A ground-state bootstrap for a spin-½ chain with XXZ, XZZ and YXY terms

Each site n ∈ ℤ has a spin ½, with Pauli matrices Xₙ, Yₙ, Zₙ, and

H = Σₙ [−XₙXₙ₊₁Zₙ₊₂ − XₙZₙ₊₁Zₙ₊₂ − 0.75 YₙXₙ₊₁Yₙ₊₂].

Without a trial state, bound ⟨YₙXₙ₊₁Yₙ₊₂⟩ and the energy per site, e, in every translation-invariant ground state.

Bounds are rounded outwards (lower ones down, upper ones up). Widths and percentages come from the printed bounds.

A ground state is stationary and no local operator A can lower its energy, so ⟨[H, A]⟩ = 0 and ⟨A†[H, A]⟩ ≥ 0. Here

[H, Xₙ] = 2i(−Xₙ₋₂Xₙ₋₁Yₙ − Xₙ₋₂Zₙ₋₁Yₙ + 0.75Yₙ₋₂Xₙ₋₁Zₙ − Xₙ₋₁YₙZₙ₊₁ + 0.75ZₙXₙ₊₁Yₙ₊₂),
[H, Yₙ] = 2i(Xₙ₋₂Xₙ₋₁Xₙ + Xₙ₋₂Zₙ₋₁Xₙ + Xₙ₋₁XₙZₙ₊₁ − Xₙ₋₁ZₙZₙ₊₁ − 0.75Yₙ₋₁ZₙYₙ₊₁ − ZₙXₙ₊₁Zₙ₊₂ − ZₙZₙ₊₁Zₙ₊₂),
[H, Zₙ] = 2i(−0.75Yₙ₋₂Xₙ₋₁Xₙ + Xₙ₋₁YₙZₙ₊₁ + 0.75Yₙ₋₁YₙYₙ₊₁ − 0.75XₙXₙ₊₁Yₙ₊₂ + YₙXₙ₊₁Zₙ₊₂ + YₙZₙ₊₁Zₙ₊₂).

A semidefinite program over locally translation-invariant density matrices on four spins gives only ⟨YₙXₙ₊₁Yₙ₊₂⟩ ≥ −1. Each line adds one equation, or the real part of one inequality, rescaled and with its strings translated to the origin. It was picked for its gain and brevity, from up to 12 violated ones tried at that step. Its value at the previous optimum and the program's new bound follow. Any last steps that gained almost nothing are left out.
- A = X₁X₂ − Z₁X₂: ⟨4X₁X₂X₃ + 8X₁X₂Z₃ + 4X₁Z₂X₃ + 8X₁Z₂Z₃ + 21Y₁X₂Y₃ − 3Y₁Z₂Y₃ + 4Z₁X₂Z₃ − 4Z₁Z₂Z₃⟩ ≥ 0 (was −21.00), and now ⟨YₙXₙ₊₁Yₙ₊₂⟩ ≥ −0.540.
- A = 3Z₁X₂ − Z₁Z₂: ⟨12X₁X₂X₃ − 32X₁X₂Z₃ − 12X₁Z₂X₃ − 32X₁Z₂Z₃ − 87Y₁X₂Y₃ + 9Y₁Z₂Y₃ − 12Z₁X₂Z₃ − 12Z₁Z₂Z₃⟩ ≤ 0 (was 20.95), and now ⟨YₙXₙ₊₁Yₙ₊₂⟩ ≥ −0.459.
- A = X₁X₂ − 3Z₁X₂: ⟨12X₁X₂X₃ + 32X₁X₂Z₃ + 12X₁Z₂X₃ + 32X₁Z₂Z₃ + 93Y₁X₂Y₃ − 9Y₁Z₂Y₃ + 12Z₁X₂Z₃ − 12Z₁Z₂Z₃⟩ ≥ 0 (was −6.60), and now ⟨YₙXₙ₊₁Yₙ₊₂⟩ ≥ −0.434.
- A = Y₁: ⟨4X₁X₂X₃ + 4X₁X₂Z₃ + 4X₁Z₂X₃ − 4X₁Z₂Z₃ − 3Y₁Z₂Y₃ − 4Z₁X₂Z₃ − 4Z₁Z₂Z₃⟩ = 0 (was 1.75), and now ⟨YₙXₙ₊₁Yₙ₊₂⟩ ≥ −0.424.

Starting afresh from e ≤ 1.503:
- A = X₁X₂ + iY₁Z₂: ⟨3Y₁Y₂ − 4X₁X₃ + 20X₁X₂Z₃ + 24X₁Z₂Z₃ + 18Y₁X₂Y₃ − 3Y₁X₂X₃Y₄ + 4Z₁Z₂X₃Z₄ + 4Z₁Z₂Z₃Z₄⟩ ≥ 0 (was −35.56), and now e ≤ 0.453.
- A = Z₁ − iY₂: ⟨3Y₁Y₂ − 4X₁X₃ − 20X₁X₂Z₃ − 16X₁Z₂Z₃ − 12Y₁X₂Y₃ − 3Y₁X₂X₃Y₄ + 4Z₁Z₂X₃Z₄ + 4Z₁Z₂Z₃Z₄⟩ ≤ 0 (was 18.08), and now e ≤ 0.001.
No short condition was found that clearly improves ⟨YₙXₙ₊₁Yₙ₊₂⟩ ≤ 1.

The state may be averaged over complex conjugation and over the Pauli strings that commute with H, which settles many equations. With the remaining ones that fit the window (for single strings A within it), and the inequalities of all A on k adjacent spins, the bounds are as follows. Widths are those of e, relative to the estimate |e| ≈ 1.10169 from the trial state below.

spins | k | equations | ⟨YₙXₙ₊₁Yₙ₊₂⟩ | e | width / |e| | time
3 | 1 | 1 | −0.860 to 1 | −2.016 to 0.001 | 183% | 0.05 s
4 | 2 | 5 | −0.389 to 1 | −1.501 to 0.001 | 136% | 0.1 s
5 | 3 | 22 | −0.169 to 0.897 | −1.2304 to −0.575 | 59% | 1 s
6 | 3 | 92 | −0.150 to 0.848 | −1.182 to −0.580 | 55% | 22 s

A matrix-product state of bond dimension 32 has ⟨YₙXₙ₊₁Yₙ₊₂⟩ = 0.6169 and proves e ≤ −1.10169. On five spins:

conditions | ⟨YₙXₙ₊₁Yₙ₊₂⟩
equations only | −0.897 to 0.897
equations, k = 1 | −0.485 to 0.897
equations, k = 2 | −0.328 to 0.897
equations, k = 3 | −0.169 to 0.897
e ≤ −1.10169 only | 0.202 to 0.884
equations, k = 3, e ≤ −1.10169 | 0.216 to 0.843

The interval from commutators, of width 1.066, is 1.6 times wider than the one from the trial energy, of width 0.682. On five spins positivity alone gives e ≥ −1.2333, and commutators raise that to −1.2304, closing about 2% of its gap to −1.10169. Without a trial state, the best bounds are −0.150 ≤ ⟨YₙXₙ₊₁Yₙ₊₂⟩ ≤ 0.848 and −1.182 ≤ e ≤ −0.580. They come from the first table's row for six spins. The programs' certificates are not printed.